Two unequal rooms joined by two doors

The hard box 0 < x < 17, 0 < y < 9 has a thin hard wall at x = 9, open for 2 < y < 4 and 5 < y < 6. Bound the lowest levels of the continuum −∇².

Bounds, including those on the lowest level's shift, are rounded outwards (lower ones down, upper ones up). Gaps, percentages and the shift come from the printed numbers.

Without the wall, the first levels are 370π²/23409 = 0.1560 and 613π²/23409 = 0.2585. With the doors shut, the first is 2π²/81 = 0.2436939. At energy E, the mode sin qy with q = mπ/9 has κ = √(q² − E), and with unit value at the wall and zero at both ends, its slope drops there by D = κ(coth 9κ + coth 8κ).

Weinstein's method lowers the levels by relaxing ψ = 0 on the wall to the single condition ∫gψ dy = 0. Take g = 2 on (0, 1.75), 10 on (1.75, 2), 12 on (4, 4.25), 5 on (4.25, 4.75), 10 on (4.75, 5), 10 on (6, 6.25) and 2 on (6.25, 9), so that G = ∫g sin qy dy = [2 + 8 cos(7q/4) − 10 cos(2q) + 12 cos(4q) − 7 cos(17q/4) + 5 cos(19q/4) − 10 cos(5q) + 10 cos(6q) − 8 cos(25q/4) − 2 cos(9q)]/q. At E = 0.236:

m | κ | D | G | G²/D ≤
1 | 0.3378654i | −4.0605 | 15.0567 | −55.83
2 | 0.5014 | 1.003 | −1.6815 | 2.82
3 | 0.9277 | 1.855 | 1.249 | 0.85
4 | 1.309 | 2.618 | 2.900 | 3.22
5 | 1.6764 | 3.353 | 7.395 | 16.31
6 | 2.0373 | 4.075 | 0.896 | 0.20
7 | 2.3947 | 4.789 | −5.180 | 5.61
8 | 2.750 | 5.500 | −4.958 | 4.47
9 | 3.104 | 6.208 | 5.575 | 5.01
10 | 3.4567 | 6.913 | 1.355 | 0.27

The later terms add at most 14.82, for a total of at most −2.25. A negative total means that the constraint removes the one level below E, so λ₁ ≥ 0.236. From above, let ψ solve −∇²ψ = Eψ in each room. Across the doors it is piecewise linear, with 0 at the ends and 5 at 2.5, 6 at 3, 6 at 3.5 and 4 at 5.5. Its transform is F = [−10 sin(2q) + 8 sin(5q/2) + 2 sin(3q) + 12 sin(7q/2) − 12 sin(4q) − 8 sin(5q) + 16 sin(11q/2) − 8 sin(6q)]/q². At E = 0.239:

m | κ | D | F | F²D ≤
1 | 0.34227625i | −6.3963 | 9.1883 | −540.0
2 | 0.49839 | 0.9972 | 5.645 | 31.8
3 | 0.9261 | 1.852 | −1.222 | 2.8
4 | 1.308 | 2.616 | −4.261 | 47.5
5 | 1.6755 | 3.351 | −5.456 | 99.8
6 | 2.0365 | 4.073 | −1.185 | 5.8
7 | 2.394 | 4.788 | 5.285 | 133.8
8 | 2.7494 | 5.499 | 3.275 | 59.0
9 | 3.1033 | 6.207 | −2.026 | 25.5
10 | 3.4563 | 6.913 | −1.027 | 7.3

The later terms add at most 100.7, for a total of at most −26. This has the sign of ∫|∇ψ|² − Eψ², so λ₁ ≤ 0.239. With several functions of each kind the sums become matrices, whose negative eigenvalues count the levels. The first row below starts afresh, with a constant g on each piece of wall and a single hat function in each door, and later rows subdivide these, most finely near the wall's tips.

functions g, ψ | λ₁ | λ₂ | λ₃ | λ₄ | λ₁'s gap/shift | time
3, 2 | 0.2333 to 0.2396 | 0.2675 to 0.2715 | 0.561 to 0.590 | 0.6016 to 0.6076 | 102% | 90 ms
12, 8 | 0.2368 to 0.2381 | 0.2695 to 0.2704 | 0.5765 to 0.5817 | 0.6062 to 0.6071 | 21% | 0.1 s
23, 16 | 0.23733 to 0.23765 | 0.2697 to 0.2701 | 0.5784 to 0.5798 | 0.6066 to 0.6069 | 5.2% | 0.2 s
48, 36 | 0.237475 to 0.237502 | 0.2698 to 0.2700 | 0.5790 to 0.5792 | 0.6067 to 0.6068 | 0.44% | 0.7 s

The shift of λ₁ from the shut room is 0.006191 to 0.006219, and the table divides by the first. That is 7.1% of what removing the wall would give, with 33% of it open.